Choosing N-representability conditions beyond P, Q and G: 7 electrons in 6 orbitals of CoF₃⁻

CoF₃⁻, trigonal planar at the metal. It lies in the xz plane. We keep 7 electrons in 6 localized ROHF/def2-SVP orbitals of the doublet, and freeze the other 48. Filled in the mean field: 1 = d(Co), 2 = p(F3), 3 = p(F4). Half filled: 4 = d′(Co). Empty: 5 = s(Co), 6 = dxz(Co).

H = Σ h_pq E_pq + ½ Σ (pq|rs)(E_pq E_rs − δ_qr E_ps), where E_pq = a_p†a_q + b_p†b_q, and a and b annihilate up and down electrons. Our bounds are for this finite model, defined by these rounded integrals, with h_pq = h_qp, (pq|rs) = (qp|rs) = (rs|pq) and all others zero. Repulsion integrals under 5 were replaced by their mean field. All energies are in millihartree.
h11 = −3542, h22 = −2501, h33 = −2502, h44 = −3322, h55 = −1711, h66 = −3382, h12 = −30, h13 = 29, h23 = 11, h24 = 85, h25 = 34, h26 = −167, h34 = −86, h35 = −35, h36 = −176, h45 = −212, h46 = −1, h56 = −2
(11|11) = 987, (11|22) = 322, (11|33) = 323, (11|44) = 871, (11|55) = 357, (11|66) = 900, (22|22) = 818, (22|33) = 179, (22|44) = 307, (22|55) = 274, (22|66) = 329, (33|33) = 817, (33|44) = 308, (33|55) = 274, (33|66) = 330, (44|44) = 930, (44|55) = 357, (44|66) = 830, (55|55) = 270, (55|66) = 352, (66|66) = 896
(14|14) = 41, (15|15) = 6, (16|16) = 20, (25|25) = 19, (26|26) = 18, (35|35) = 19, (36|36) = 20, (45|45) = 19, (46|46) = 38, (56|56) = 8
(11|12) = −6, (11|13) = 5, (11|24) = −29, (11|25) = −29, (11|26) = 68, (11|34) = 29, (11|35) = 29, (11|36) = 72, (11|45) = 81, (22|12) = 7, (22|24) = 12, (22|25) = 75, (22|26) = −60, (22|34) = 5, (22|35) = 13, (22|36) = 16, (22|45) = 14, (22|46) = −9, (22|56) = −25, (33|13) = −6, (33|24) = −5, (33|25) = −13, (33|26) = 15, (33|34) = −12, (33|35) = −75, (33|36) = −63, (33|45) = 14, (33|46) = 10, (33|56) = 27, (44|12) = −5, (44|24) = −29, (44|25) = −29, (44|26) = 61, (44|34) = 29, (44|35) = 29, (44|36) = 65, (44|45) = 86, (55|25) = −5, (55|26) = 9, (55|35) = 5, (55|36) = 9, (55|45) = 12, (66|12) = −5, (66|24) = −27, (66|25) = −24, (66|26) = 65, (66|34) = 27, (66|35) = 24, (66|36) = 69, (66|45) = 76
(14|15) = 6, (24|26) = −6, (24|45) = −5, (25|26) = −15, (26|36) = 6, (26|45) = 7, (34|36) = 6, (34|45) = 5, (35|36) = 16, (36|45) = 7, (46|56) = 7

How cheaply can we bound the energy E of the lowest doublet to within 0.3? The variational 2-RDM (two-electron reduced density matrix) lower bound, or bootstrap, is a semidefinite program. Its unknowns are the one- and two-body moments (expectation values), and it minimizes ⟨H⟩ under conditions that the true state meets. The moments that it finds, the minimizer, need not be those of any state. They can be taken real, and averaged over spin rotations. For an open shell, averaging over rotations makes the program smaller but the bound weaker. We start with the sum rules ⟨N⟩ = 7, ⟨E_pq N⟩ = 7⟨E_pq⟩ and ⟨S²⟩ = ¾, and with ⟨O†O⟩ ≥ 0 for every O that removes two electrons (the P condition), adds two (Q) or moves one (G). At each step we try further conditions, going on to larger ones, up to a limit, if none gains much. We shortlist them by their results, and from that list keep the cheapest that meets the target, or else the cheapest that gains at least half as much as the best.

For orbital 1, say, α1 = a1†a1, β1 = b1†b1, α1′ = 1 − α1, n1 = E11, m1 = 2 − n1, q1 = n1 − 1, S1 is its spin, and z1, s1 and d1 project on zero, single and double occupation. A configuration lists the number of electrons in each orbital. The upper bound comes from a trial state, here the lowest doublet eigenvector, at −11568.335. Its main configurations, with their weights rounded down, are 222100 97.2%, 022102 2.4%, 212011 0.03%, 221011 0.03%, 112102 0.02%, 220111 0.02%. Numbers are computed in floating point unless they are called proved. Proved bounds are rounded outwards. Unproved energies and gains can be off by 1 in their last digit, as we round them so that they add up. Working uses the printed numbers, an expectation value given without working uses the unrounded moments, and a 0 may be a small number rounded.

Step 1. P, Q and G give −11570.108, which leaves a gap of 1.773. We show a few of the moments, rounded, in units of 10⁻⁴. We mostly pick ones that differ a lot from the trial state's, or that a test below depends on.
moment | meaning | trial state | minimizer
d5 | s(Co) doubly occupied | 3 | 25
n5 | electrons in s(Co) | 24 | 57
S1·S4 | spin correlation of d(Co) and d′(Co) | 0 | 119
S4·S5 | spin correlation of d′(Co) and s(Co) | −1 | −32
S4·S6 | spin correlation of d′(Co) and dxz(Co) | 0 | −51
E41E51 | electrons from d(Co) to d′(Co) and from d(Co) to s(Co) | −85 | −359
E53E63 | electrons from p(F4) to s(Co) and from p(F4) to dxz(Co) | −204 | −311
Against the trial state, the minimizer changes the terms of H that move no electrons by +2.55. Among the others, it saves most on moving two electrons from p(F4) to s(Co) and dxz(Co) (−0.34), then two electrons from d(Co) to d′(Co) and s(Co) (−0.33), then a pair from p(F4) to s(Co) (−0.32).

Erdahl's T1 condition is ⟨O†O + OO†⟩ ≥ 0 for any sum O of products of three annihilators. The three-body terms cancel. T2 is like T1, but for products of a creator followed by two annihilators. The negative eigenvalues of the whole T1 matrix, over spin orbitals, add up to −618 in those units, with most weight on products of the orbitals 146 (38%), 345 (8%), 245 (8%) and 166 (7%). Those of T2 add up to −2443, led by 1†14 (13%), 4†16 (10%), 5†45 (4%) and 6†46 (3%).

To find the numbered tests, we scan thousands of simple inequalities at the minimizer, and pick a few that it breaks, favouring short ones with a large estimated gain.

(1) Let T = S3 + S4 + S5, the spin of p(F4), d′(Co) and s(Co), and X = s4 − s3 − s5. If just 4 is singly occupied, X = 1 and a spin is left over, so T² ≥ ¾. Otherwise X ≤ 0. So T² ≥ ¾X.
⟨T² − ¾X⟩ = ⟨(3/2) s3 + (3/2) s5 + 2 S3·S4 + 2 S3·S5 + 2 S4·S5⟩ = (3/2)(13) + (3/2)(6) + 2(−19) + 2(0) + 2(−32) = −73.5, which is impossible. The trial state gives 31. Mixing in 73.5/104.5 ≈ 70% of the trial state would repair it, so alone it can close at most that much of the gap.

(2) The spin of s(Co) can't pair fully with d′(Co) and dxz(Co) at once. They have spin j ≤ 1, and its product with a spin ½ is at least −(j + 1)/2. So S5·(S4 + S6) ≥ −s5.
⟨s5 + S4·S5 + S5·S6⟩ = 6 + (−32) + (−3) = −29, which is impossible. The trial state gives 12.6. So alone it can close at most 29/41.6 ≈ 70% of the gap.

T2′ extends T2 by letting each of its two squares add its own single annihilators, on any of the same orbitals, to O. Braces limit O to some orbitals. Three sets in braces give the orbitals for each of O's three factors. We can ask that a few orbitals have a positive reduced density matrix, with only the electron numbers and spins that the other orbitals can complete. Its higher moments are new unknowns, shared with any other condition on those orbitals. The stability condition is ⟨[O†, [H, O]]⟩ ≥ 0 for every combination O of the E_pq, which keeps N and S and so can't lower the energy.
A condition's cost is its number of Lagrange multipliers: one for an equation or inequality, and r(r + 1)/2 for each spin block with r rows, which makes 2034 for P, Q and G. Its least eigenvalue is that of its matrix at the current minimizer, in the moments' units, with a row for each distinct product of operators. Its gain is the rise in the bound when we add it and solve again. A density matrix has a row for each allowed state. Higher moments are chosen to make the least eigenvalue as large as possible, even where kept conditions share them.
To search for good orbitals for a type of condition, we estimate the gains of many choices, solve with up to three of the most promising, and list the best. Other candidates may just take the orbitals of a numbered test. In all we solve with 19 conditions, and list 10.
condition | cost | least eigenvalue | gain
(1) alone | 1 | – | 0.184
(2) alone | 1 | – | 0.180
(2) for every choice of orbitals | 60 | – | 0.282
(1) for every choice of orbitals | 60 | – | 0.240
T1 on {4}{1,5}{3,4,6} | 65 | −117 | 0.303
density matrix of {1,4,5} | 104 | −15 | 0.384
T2 on {1,4,5}†{4}{1,3,5} | 216 | −156 | 0.293
T1 on {1,2,4,6} | 220 | −118 | 0.278
T2′ on {1,3,4,5}†{4}{1,5} | 336 | −159 | 0.294
stability condition | 666 | – | 0.000
Nothing comes from the stability condition, since P, Q and G are the same in any orbitals, so that no rotation of the minimizer can lower its energy. We keep (2) for every choice of orbitals, and the gap falls to 1.491.

Step 2.
moment | meaning | trial state | minimizer
m1q4 | holes in d(Co) times excess electrons in d′(Co) | 2 | 21
S1·S4 | spin correlation of d(Co) and d′(Co) | 0 | 66
S4·S6 | spin correlation of d′(Co) and dxz(Co) | 0 | −29
E54 | an electron from d′(Co) to s(Co) | −98 | −249
E41² | a pair from d(Co) to d′(Co) | −4 | −21

The negative eigenvalues of T1 add up to −406, led by 146 (32%), 166 (9%), 345 (7%) and 245 (7%). Those of T2 add up to −1646, led by 1†14 (11%), 4†16 (8%), 1†35 (4%) and 1†25 (4%).

(3) An orbital that is empty or doubly occupied acts as a spin ½ (Anderson's pseudospin), which adding a pair flips. W = ¼[(n1 − 1)(n4 − 1) + (E14² + E41²)] is a product of the pseudospins of d(Co) and d′(Co). It is ¼ or −¾ if neither is singly occupied, and otherwise 0. So W ≥ −¾(1 − s4).
⟨¾(1 − s4) + W⟩ = ⟨¾ + ¼ q4 − ¾ s4 − ¼ m1q4 + ½ E41²⟩ = 7500 + ¼(−8) − ¾(9985) − ¼(21) + ½(−21) = −6.5, which is impossible. The trial state gives 3.9. So alone it can close at most 6.5/10.4 ≈ 62% of the gap.

(4) The spin of d′(Co) can couple to d(Co) only while that holds one electron, and S1·S4 is −¾ in a singlet and ¼ in a triplet. So S1·S4 ≤ ¼ s1.
⟨¼ s1 − S1·S4⟩ = ¼(12) − 66 = −63, which is impossible. The trial state gives 0.8.

Doublet or quartet limits O to that spin.
We solve with 29 conditions, and list 12.
condition | cost | least eigenvalue | gain
(3) alone | 1 | – | 0.010
density matrix of {1,4} | 15 | −32 | 0.065
(4) for every choice of orbitals | 30 | – | 0.077
density matrix of {1,4,5} | 104 | −8.0 | 0.178
T1 on {1,4,5,6} | 220 | −64 | 0.162
T2 on {3,4,5,6}†{4}{4,5,6} | 246 | −18 | 0.135
quartet T2 on {3,4,5,6} | 300 | −11 | 0.188
T2′ on {1,3,4,5}†{4}{1,5} | 336 | −85 | 0.104
T2 on {1,2,3,4,5,6}†{4}{1,4,5} | 543 | −86 | 0.161
T2′ on {4,5,6} | 606 | −16 | 0.099
T2′ on {1,3,4,5,6}†{4}{1,4,5} | 685 | −86 | 0.132
T1 on {1,2,4,5,6} | 875 | −65 | 0.285
We keep the density matrix of {1,4,5}, and the gap falls to 1.313.

Step 3. The unit is now 10⁻⁵.
moment | meaning | trial state | minimizer
n5 | electrons in s(Co) | 236 | 476
z2 | p(F3) empty | 46 | 96
m1n6 | holes in d(Co) times electrons in dxz(Co) | 9743 | 10399
S4·S6 | spin correlation of d′(Co) and dxz(Co) | −1 | 203
E53 | an electron from p(F4) to s(Co) | 568 | 1420

The negative eigenvalues of T1 add up to −2369, led by 146 (19%), 166 (9%), 345 (8%) and 245 (7%). Those of T2 add up to −11288, led by 6†46 (5%), 6†35 (5%), 6†25 (4%) and 1†35 (4%).

(5) While p(F3) holds one electron, the other orbitals have spin 0 or 1, to make ½ in all. Then S2·S = ½(S² + S2² − (S − S2)²) is ¾ or −¼. So S2·S ≥ −¼ s2.
⟨S2·S⟩ = ⟨¾ s2 + S1·S2 + S2·S3 + S2·S4 + S2·S5 + S2·S6⟩ = ¾(173) + (−72) + (−12) + (−98) + 7 + (−76) ≈ −121
⟨¼ s2 + S2·S⟩ = ¼(173) + (−121) ≈ −78, which is impossible. The trial state gives 28.6. So alone it can close at most 78/106.6 ≈ 73% of the gap.

(6) X = q4 + n6 − m1, the electrons in d(Co), d′(Co) and dxz(Co) less 3, takes integer values, so X² ≥ X.
⟨X⟩ = ⟨q4 + n6 − m1⟩ = −18 + 5522 − 5270 = 234
⟨X²⟩ = ⟨1 + m1 + n6 + 2 z1 − s4 + 2 d6 − 2 m1q4 − 2 m1n6 + 2 q4n6⟩ = 100000 + 5270 + 5522 + 2(2542) − 99827 + 2(2617) − 2(145) − 2(10399) + 2(−14) = 167
⟨½X(X − 1)⟩ = ½(167) − ½(234) = −33.5, which is impossible. The trial state gives 46.

We solve with 19 conditions, and list 10.
condition | cost | least eigenvalue | gain
(5) alone | 1 | – | 0.023
(5) for every choice of orbitals | 6 | – | 0.048
(6) for every choice of orbitals | 20 | – | 0.010
density matrix of {1,4,6} | 104 | −23 | 0.049
quartet T2 on {3,4,5,6} | 300 | −55 | 0.081
stability condition | 666 | – | 0.000
T2′ on {3,4,5,6}†{3,4}{4,6} | 744 | −228 | 0.054
T2 on {3,5,6}†{5,6}{2,3,4} | 837 | −186 | 0.052
density matrix of {2,3,5,6} | 846 | −2.6 | 0.435
T1 on {1,2,3,4,6} | 875 | −243 | 0.115
We keep the density matrix of {2,3,5,6}, and the gap falls to 0.878.

Step 4. The unit is now 10⁻⁴.
moment | meaning | trial state | minimizer
d6 | dxz(Co) doubly occupied | 248 | 259
n5 | electrons in s(Co) | 24 | 45
S4·S6 | spin correlation of d′(Co) and dxz(Co) | 0 | 29
E53 | an electron from p(F4) to s(Co) | 57 | 122
E54 | an electron from d′(Co) to s(Co) | −98 | −171
Against the trial state, the minimizer changes the terms of H that move no electrons by +1.71. Among the others, it saves most on moving an electron from d′(Co) to s(Co) (−0.30), then an electron from p(F4) to s(Co) (−0.20), then two electrons from d(Co) to d′(Co) and s(Co) (−0.19).

The negative eigenvalues of T1 add up to −197, led by 146 (30%), 245 (10%), 345 (10%) and 166 (7%). Those of T2 add up to −731, led by 6†46 (10%), 4†16 (8%), 5†16 (4%) and 5†45 (3%).

(7) The spin of d′(Co) can couple to dxz(Co) only while that holds one electron. So S4·S6 ≤ ¼ s6.
⟨¼ s6 − S4·S6⟩ = ¼(23) − 29 = −23.25, which is impossible. The trial state gives 3.7.

We solve with 24 conditions, and list 11.
condition | cost | least eigenvalue | gain
(7) for every choice of orbitals | 30 | – | 0.056
density matrix of {4,5,6} | 104 | −3.1 | 0.128
T2′ on {2,6}†{4,6}{5,6} | 274 | −31 | 0.064
T1 on {4,6}{5,6}{1,2,3} | 276 | −28 | 0.129
quartet T2 on {1,2,3,4} | 300 | −4.1 | 0.056
T2 on {2,3,6}†{6}{2,3,4,5,6} | 456 | −33 | 0.080
T2′ on {4,5,6} | 606 | −31 | 0.065
stability condition | 666 | – | 0.000
T1 on {1,2,4,5,6} | 875 | −31 | 0.171
quartet T2 on {1,2,3,4,5,6}†{2,4,5,6}{3,4,5,6} | 1830 | −5.9 | 0.215
all of T1 | 2695 | −32 | 0.357
We keep quartet T2 on {1,2,3,4,5,6}†{2,4,5,6}{3,4,5,6}, and the gap falls to 0.663.

Step 5.
moment | meaning | trial state | minimizer
d6 | dxz(Co) doubly occupied | 248 | 258
S4·S5 | spin correlation of d′(Co) and s(Co) | −1 | −12
S4·S6 | spin correlation of d′(Co) and dxz(Co) | 0 | 16
E54 | an electron from d′(Co) to s(Co) | −98 | −145
E41E51 | electrons from d(Co) to d′(Co) and from d(Co) to s(Co) | −85 | −222

The negative eigenvalues of T1 add up to −142, led by 146 (22%), 345 (9%), 116 (9%) and 245 (8%). Those of T2 add up to −462, led by 6†46 (9%), 4†16 (8%), 5†16 (5%) and 1†14 (4%).

(8) This tests the spins and occupations of d′(Co) and dxz(Co) with the T2 operators u = b6†b4a6, v = α6a4, w = β6a4 and x = b6†a4b4, writing (u,v) for ⟨u†v + vu†⟩.
(u,u) = ⟨β4α6β6′ + β4′α6′β6⟩ = ⟨β6 + β4α6 − β4β6 − α6β6⟩ = 269 + 130 − 140 − 258 = 1
(v,v) = ⟨α4α6 + α4′α6⟩ = ⟨α6⟩ = 269
(w,w) = ⟨α4β6 + α4′β6⟩ = ⟨β6⟩ = 269
(x,x) = ⟨α4β4β6′ + α4′β4′β6⟩ = ⟨β6 + α4β4 − α4β6 − β4β6⟩ = 269 + 12 − 130 − 140 = 11
(u,v) = ⟨−a4†b6†b4a6⟩ = 10
(u,w) = ⟨a4†b6†b4a6⟩ = −10
(u,x) = ⟨−a6†a4β4 + a6†a4β6⟩ = −5 + (−1) = −6
(v,w) = ⟨α6β6⟩ = 258
(v,x) = ⟨−b6†b4α6⟩ = 1
(w,x) = ⟨−b6†b4α4⟩ = −5
For O = 4u − 2v + 2w + x, (O,O) = 16(1) + 4(269) + 4(269) + 11 − 16(10) + 16(−10) + 8(−6) − 8(258) − 4(1) + 4(−5) = −277, which is impossible. The trial state gives 182. So alone it can close at most 277/459 ≈ 60% of the gap.

We solve with 9 conditions, and list 6.
condition | cost | least eigenvalue | gain
(8) alone | 1 | – | 0.004
(8) for every choice of orbitals | 30 | – | 0.004
quartet T2 on {1,2,3,6} | 300 | −1.0 | 0.008
stability condition | 666 | – | 0.000
density matrix of {3,4,5,6} | 846 | −0.53 | 0.203
all of T1 | 2695 | −21 | 0.212
We keep the density matrix of {3,4,5,6}, and the gap falls to 0.460.

Step 6.
moment | meaning | trial state | minimizer
m1 | holes in d(Co) | 489 | 524
n5 | electrons in s(Co) | 24 | 35
n6 | electrons in dxz(Co) | 509 | 539
E52 | an electron from p(F3) to s(Co) | −20 | −44
E54 | an electron from d′(Co) to s(Co) | −98 | −120

The negative eigenvalues of T1 add up to −114, led by 146 (14%), 245 (13%), 136 (8%) and 126 (8%). Those of T2 add up to −340, led by 4†16 (7%), 1†14 (6%), 5†16 (5%) and 2†16 (5%).

We solve with 11 conditions, and list 5.
condition | cost | least eigenvalue | gain
density matrix of {2,4,5,6} | 846 | −0.17 | 0.234
T1 on {1,2,4,5,6} | 875 | −10 | 0.065
quartet T2 on {1,2,3,4,5} | 1275 | −2.7 | 0.024
all of T1 | 2695 | −11 | 0.160
T2 on {1,2,5}†{1,4,5,6}{1,2,3,4,5,6} | 5559 | −10 | 0.062
We keep the density matrix of {2,4,5,6}, and the gap falls to 0.226.

These six additions cost 4532, and meet the target. Leaving out each addition in turn would lose 0.000, 0.035, 0.234, 0.011, 0.254 and 0.234. So quartet T2 on {1,2,3,4,5,6}†{2,4,5,6}{3,4,5,6}, the costliest that the target can spare, could now be dropped, which would save 1830 and leave a gap of 0.237. For comparison, P, Q and G would leave 0.851 with all of T1 at a cost of 2695, or 0.079 with all of T2′ at a cost of 30201.

For the member of the multiplet with Sz = S, which S₊ annihilates, instead of the average over rotations, P, Q and G alone would cost 5772 and leave an energy gap of 0.663.

For the conditions that we kept, the Lagrange multipliers write H as a constant plus terms with nonnegative expectation values (a sum-of-squares certificate, too long to print). Rounding them and the trial state, checking in exact arithmetic and rounding the result outwards proves −11568.562 ≤ E ≤ −11568.335.
Evaluating the certificate in the trial state shows where the remaining gap is, rounded so as to add up: 0.012 in P, 0.034 in Q, 0.086 in G, 0.009 in the density matrix of {1,4,5}, 0.011 in the density matrix of {2,3,5,6}, 0.018 in quartet T2 on {1,2,3,4,5,6}†{2,4,5,6}{3,4,5,6}, 0.025 in the density matrix of {3,4,5,6} and 0.031 in the density matrix of {2,4,5,6}. The other condition has under 0.001.